Three lower bounds compared for a Coulomb-plus-quadratic potential in four dimensions

(a) A particle in four dimensions has H = −∇² + V with V = r²/5 − 4/r (ħ²/2m = 1). E₀ is its lowest energy with angular momentum ℓ = 1. Bound E₀ by a solvable potential, by a factorization and by Temple's inequality.
(b) As in (a), with V = r² − 4/r.

Bounds are rounded outwards (lower ones down, upper ones up), and energy variances are rounded up. Gaps, percentages and ratios of misses come from the rounded numbers as printed.

(a) Writing ψ = rYf(r), with Y a spherical harmonic, makes f a radial function in 6 dimensions, with ∇²f = f″ + 5f′/r and weight r⁵.

The isotonic potential V₀ = 49r²/256 − 3/r² has levels eₙ = (7/16)(4n + 4). Since
  r²(V − V₀ + 4/3) = 11r⁴/1280 + 4r²/3 − 4r + 3 = (4/3)(r − 3/2)² + 11r⁴/1280 ≥ 0
min–max gives E₀ ≥ 7/4 − 4/3 = 5/12.

For real W(r), integrating ‖f′ + Wf‖² by parts gives H = A†A + U, with A = d/dr + W and U = V + div W − W², where div W = W′ + 5W/r (it is enough to treat f that vanish near r = 0). As A†A ≥ 0, E₀ ≥ inf U, and a number lies under U if the difference can be written with no negative term. With W = br + a, U = (1/5 − b²)r² − 2abr + 6b − a² + (5a − 4)/r, and inf U is largest near a = 0.800 and b = 0.296. For W = 3r/10 + 4/5,
  div W = 9/5 + 4/r and W² = 9r²/100 + 12r/25 + 16/25
  U = 11r²/100 − 12r/25 + 29/25
  U − 7/11 = 11r²/100 − 12r/25 + 144/275 = (11/100)(r − 24/11)² ≥ 0
so E₀ ≥ 7/11 > 0.636.

Let E₁ be the next level in this sector. With the same comparison to V₀ = 49r²/256 − 3/r², min–max gives E₁ ≥ 7/2 − 4/3 = 13/6. If E₁ ≥ ρ, then (H − E₀)(H − ρ) ≥ 0, so a state of mean energy η < ρ and variance σ² gives Temple's bounds η − σ²/(ρ − η) ≤ E₀ ≤ η.

For f = (1 + 4r)φ with φ = e^(−2r), (H − 1)f = (4r³/5 + r²/5 − 20r + 35 − 14/r)φ. Averaging over the normalized φ², ⟨rⁿ⁺¹⟩/⟨rⁿ⟩ = (n + 6)/4, so ⟨1/r²⟩ = 4/5, ⟨1/r⟩ = 4/5, ⟨r⟩ = 3/2, ⟨r²⟩ = 21/8, ⟨r³⟩ = 21/4, ⟨r⁴⟩ = 189/16, ⟨r⁵⟩ = 945/32 and ⟨r⁶⟩ = 10395/128. Then
  ‖f‖² = ⟨16r² + 8r + 1⟩ = 42 + 12 + 1 = 55
  (f, (H − 1)f) = ⟨16r⁴/5 + 8r³/5 − 399r²/5 + 120r − 21 − 14/r⟩ = 189/5 + 42/5 − 8379/40 + 180 − 21 − 56/5 = −619/40
  ‖(H − 1)f‖² = ⟨16r⁶/25 + 8r⁵/25 − 799r⁴/25 + 48r³ + 1958r²/5 − 7028r/5 + 1785 − 980/r + 196/r²⟩ = 2079/40 + 189/20 − 151011/400 + 252 + 20559/20 − 10542/5 + 1785 − 784 + 784/5 = 5299/400
so η = 1 + (−619/40)/55 = 1581/2200 and σ² = (5299/400)/55 − (619/2200)² < 0.162. Thus E₀ ≥ 1581/2200 − 0.162/(13/6 − 1581/2200) > 0.606.

So 0.636 ≤ E₀ ≤ 0.719, a gap of 4.1% of the kinetic energy (2.03). Numerically (uncertified) E₀ ≈ 0.6903. On the same scale the lower bounds 0.416, 0.636 and 0.606 miss it by 14%, 2.7% and 4.2%, and the upper by 1.4%. Here the factorization comes 0.0843/0.0543 ≈ 1.6 times closer than Temple's inequality.

(b) The isotonic potential V₀ = r² − 20/(9r²) has levels eₙ = 4n + 14/3. Since
  r²(V − V₀ + 9/5) = 9r²/5 − 4r + 20/9 = (9/5)(r − 10/9)² ≥ 0
min–max gives E₀ ≥ 14/3 − 9/5 = 43/15.

With W = br + a, U = (1 − b²)r² − 2abr + 6b − a² + (5a − 4)/r, and inf U is largest near a = 0.800 and b = 0.771. For W = 3r/4 + 4/5,
  div W = 9/2 + 4/r and W² = 9r²/16 + 6r/5 + 16/25
  U = 7r²/16 − 6r/5 + 193/50
  U − 91/30 = 7r²/16 − 6r/5 + 62/75 = (7/16)(r − 48/35)² + 2/525 ≥ 0
so E₀ ≥ 91/30 > 3.03.

The isotonic potential V₀ = r² − 3/r² has levels eₙ = 4n + 4. Since
  r²(V − V₀ + 4/3) = 4r²/3 − 4r + 3 = (4/3)(r − 3/2)² ≥ 0
min–max gives E₁ ≥ 8 − 4/3 = 20/3.

For f = φ = e^(−2r), (H + 4)f = (r² + 6/r)φ. Averaging over the normalized φ², ⟨rⁿ⁺¹⟩/⟨rⁿ⟩ = (n + 6)/4, so ⟨1/r²⟩ = 4/5, ⟨1/r⟩ = 4/5, ⟨r⟩ = 3/2, ⟨r²⟩ = 21/8 and ⟨r⁴⟩ = 189/16. Then
  (f, (H + 4)f) = ⟨r² + 6/r⟩ = 21/8 + 24/5 = 297/40
  ‖(H + 4)f‖² = ⟨r⁴ + 12r + 36/r²⟩ = 189/16 + 18 + 144/5 = 4689/80
so η = −4 + 297/40 = 137/40 and σ² = 4689/80 − (297/40)² = 5571/1600. Thus E₀ ≥ 137/40 − (5571/1600)/(20/3 − 137/40) = 1829/778 > 2.35.

So 3.03 ≤ E₀ ≤ 3.43, a gap of 10% of the kinetic energy (3.89). Numerically (uncertified) E₀ ≈ 3.140. On the same scale the lower bounds 2.86, 3.03 and 2.35 miss it by 7.2%, 2.8% and 20%, and the upper by 7.5%. Here the factorization comes 0.28/0.11 ≈ 2.5 times closer than the solvable potential.